16 strictly correlated electrons in a dome-shaped dot with an exponential core

In the continuous plane, 16 electrons have a density ρ that is the sum of a part ∝ exp(−2r), holding 1.5, and a part ∝ (1 − r²/36)² for r < 6, holding 14.5. Pairs at distance d repel with w = 1/√(d² + 1). V is the least mean repulsion of any plan, a joint distribution of the 16 positions with density ρ.

Bounds on V are rounded outwards (lower ones down, upper ones up), and percentages come from the printed numbers.

A first bound uses only ∫r²ρ = 1.5·1.5 + 14.5·9 = 132.75. As Σ_{i<j} d² = 16Σ|r_i|² − |Σr_i|², the mean d² of the 120 pairs is at most (2/15)·132.75 = 17.7, and since w is falling and convex in d², V is at least 120 times w at that d²: V ≥ 27.7.

Upper bounds. The mean number N(r) within r is 1, 2, … at r = 0.625, 0.979, 1.29, 1.57, 1.83, 2.08, 2.32, 2.56, 2.79, 3.03, 3.28, 3.55, 3.84, 4.17, 4.61. Cut ρ into 1600 thin annuli of equal weight, deal them into 100 equally likely configurations, optimize each one's angles and rotate it at random. Placing electrons at N(r) = t, 1 + t, 2 + t, … for 0 < t < 1 gives V ≤ 35.6198, the zigzag t, 2 − t, 2 + t, 4 − t, 4 + t, … gives 35.5915, and annealing the deal gives 35.5789 (8 s).

Lower bounds. Suppose w ≥ g = u(r) + u(r′) + Σ_{l≤L} K_l(r, r′) cos lθ at all radii and mutual angles θ, where each kernel K_l is positive semidefinite. Summed over all pairs and self-pairs, its term is a sum of squared multipole moments, which average at least those of ρ (zero for l > 0). So V ≥ 15∫ρu + ½∬ρρK₀ − ½Σ∫ρK_l(r, r). A semidefinite program finds g in 20 radial splines, and interval arithmetic checks it everywhere, lowering it slightly where needed. Gaps to the best plan are relative to its repulsion:
L | unknowns | V ≥ | gap | time | g at r = r′ = 2.6
0 | 210 | 25.9222 | 27% | 5 s | 0.189
1 | 420 | 32.2607 | 9.3% | 6 s | 0.262 + 0.107 cos θ
2 | 630 | 34.3443 | 3.5% | 8 s | 0.300 + 0.160 cos θ + 0.048 cos 2θ
3 | 840 | 35.1253 | 1.3% | 8 s | 0.322 + 0.191 cos θ + 0.072 cos 2θ + 0.023 cos 3θ
4 | 1050 | 35.4228 | 0.44% | 10 s | 0.335 + 0.211 cos θ + 0.088 cos 2θ + 0.036 cos 3θ + 0.011 cos 4θ
6 | 1470 | 35.5602 | 0.053% | 15 s | 0.347 + 0.229 cos θ + 0.104 cos 2θ + 0.048 cos 3θ + 0.021 cos 4θ + 0.008 cos 5θ + 0.002 cos 6θ
8 | 1890 | 35.5644 | 0.041% | 18 s | 0.349 + 0.232 cos θ + 0.106 cos 2θ + 0.050 cos 3θ + 0.023 cos 4θ + 0.009 cos 5θ + 0.003 cos 6θ + 0.001 cos 7θ
Terms of g under 0.0005 in size are left out.

So 35.5644 ≤ V ≤ 35.5789. What follows is uncertified.

The bound's derivative approximates the Kantorovich potential v = δV/δρ; a trap −v would balance the repulsion. The last three columns are averages over the best plan, for an electron at r and for the count within r:
r | N(r) | ρ | v − v(5.2) | outward force | distance to nearest neighbour | count's variance
0.24 | 0.20 | 0.97 | 3.42 | 0.20 | 1.1 | 0.2
0.46 | 0.61 | 0.76 | 3.36 | 0.33 | 1.2 | 0.2
1.1 | 2.38 | 0.47 | 3.04 | 0.64 | 1.2 | 0.4
1.5 | 3.75 | 0.39 | 2.76 | 0.73 | 1.4 | 0.2
2 | 5.68 | 0.32 | 2.38 | 0.80 | 1.6 | 0.4
2.4 | 7.33 | 0.28 | 2.05 | 0.84 | 1.7 | 0.6
2.8 | 9.02 | 0.24 | 1.71 | 0.86 | 1.9 | 0.4
3.1 | 10.27 | 0.21 | 1.46 | 0.85 | 1.9 | 0.3
3.6 | 12.19 | 0.16 | 1.05 | 0.79 | 2.1 | 0.3
4.1 | 13.80 | 0.11 | 0.670 | 0.71 | 2.4 | 0.6
4.9 | 15.46 | 0.043 | 0.162 | 0.56 | 2.7 | 0.3
5.2 | 15.78 | 0.024 | 0 | 0.51 | 3.0 | 0.2

How closely the rounded series for g follow w at r = r′ = 2.6 (rounded and not yet lowered, they can slightly exceed it):
θ | w | L = 1 | L = 2 | L = 4 | L = 8
15° | 0.827 | 0.365 | 0.496 | 0.646 | 0.714
30° | 0.596 | 0.355 | 0.463 | 0.556 | 0.580
45° | 0.449 | 0.338 | 0.413 | 0.448 | 0.449
60° | 0.359 | 0.316 | 0.356 | 0.355 | 0.359
75° | 0.301 | 0.290 | 0.300 | 0.293 | 0.301
90° | 0.262 | 0.262 | 0.252 | 0.258 | 0.263
105° | 0.236 | 0.234 | 0.217 | 0.235 | 0.236
120° | 0.217 | 0.209 | 0.196 | 0.216 | 0.217
150° | 0.195 | 0.169 | 0.185 | 0.191 | 0.195
180° | 0.189 | 0.155 | 0.188 | 0.187 | 0.189

Each program's dual is a relaxed pair distribution. In any plan 16 + 2⟨Σ_{i<j} cos lθ⟩ is a mean square, but these distributions need to keep it nonnegative only for l ≤ L:
l | L = 1 | L = 2 | L = 4 | L = 8 | plan
1 | 0.1 | 0.3 | 0.1 | 0.1 | 0.1
2 | −215 | 0.4 | 1.3 | 1.3 | 1.4
3 | 60 | −200 | 0.6 | 2.4 | 1.5
4 | 232 | 73 | 7 | 0.9 | 1.6
5 | −53 | 34 | −138 | 17 | 14
6 | −174 | 193 | 93 | 5 | 2.4